Is there a bond in the 11nπ state of LiHe⁴⁺?

An electron in ℝ³ has H = −½Δ − 3/r_A − 2/r_B in atomic units, with A and B fixed R apart. In ξ = (r_A+r_B)/R and η = (r_B−r_A)/R, the level that becomes 11n in the united atom, 11nπ, has axial angular momentum m = 1, no node in ξ and 9 nodes in η. With its energy E(R), does W = E + 6/R have a well, or dip under its limit at infinite R?

Bounds are rounded outwards (lower ones down, upper ones up), with distances after "good to" rounded up. The percentage and the limit on t come from the printed numbers, and are rounded down.

The levels 2pπ, 3dπ, … differ only in η nodes and never cross. At large R the first 9 go to A's n = 2 to 7 and B's n = 2 to 4, so 11nπ ends at −2/25 on B, with n = 5 and parabolic numbers n₁ = 0, n₂ = 3. There W ≈ −2/25 + 3/R − 135/(4R²) − 1125/(4R³) (uncertified), which repels at long range through the charges 3 and 1 of the fragments.

With E = −2p²/R², 2r_Ar_B(H−E) is the sum of X = −∂(ξ²−1)∂ + 1/(ξ²−1) + p²(ξ²−1) − 5Rξ on ξ > 1 and Y = −∂(1−η²)∂ + 1/(1−η²) + p²(1−η²) − Rη on |η| < 1. X's lowest eigenvalue α and Y's tenth β grow with p and cancel at the level, so 11nπ lies above a trial energy exactly when α + β > 0 there. On Laguerre and Legendre series, X and Y are diagonal plus a sum of squares. Dropping the squares beyond a cut gives exact floors under α and β, and zeroing the coefficients beyond it gives ceilings. At R = 68, cuts at N Laguerre and L Legendre terms give:
N | L | W ≥ | W ≤ | above −2/25?
2 | 13 | −0.1234 | −0.0296 | undecided
2 | 15 | −0.0964 | −0.0358 | undecided
2 | 17 | −0.0519 | −0.0403 | yes
3 | 19 | −0.0453 | −0.0428 | yes
3 | 21 | −0.0443 | −0.0435 | yes
3 | 24 | −0.0438 | −0.0436 | yes

By the virial theorem the product RE falls as R grows, with slope −⟨−½Δ⟩. So a floor under E at R keeps W ≥ −2/25 inwards as far as (RE + 6)/(−2/25). From R = 200:
E(200) ≥ −0.0959, so RW ≥ 200×(−0.0959) + 6 = −13.18, good to 165.
E(165) ≥ −0.0996, so RW ≥ 165×(−0.0996) + 6 = −10.434, good to 131.
E(131) ≥ −0.106, so RW ≥ 131×(−0.106) + 6 = −7.886, good to 99.
E(99) ≥ −0.115, so RW ≥ 99×(−0.115) + 6 = −5.385, good to 68.
E(68) ≥ −0.132, so RW ≥ 68×(−0.132) + 6 = −2.976, good to 38.
E(38) ≥ −0.15, so RW ≥ 38×(−0.15) + 6 = 0.3, which isn't negative.
These 6 steps (0.1 s) prove W ≥ −2/25 for all R ≤ 200. They exclude neither a well above −2/25 nor one beyond 200. The 3/R alone would allow steps of 3/(2/25) ≈ 37.5; the first is 35, and the shortest but the last 30.

At R = 68, E ≤ −0.13192 lies at least 0.0519 under −2/25, which is at least 58.8% of the repulsion 6/68. Multiplying both charges by t and dividing R by t multiplies E by t² and the repulsion by t³, so 11nπ would dip under its limit for t < 0.588.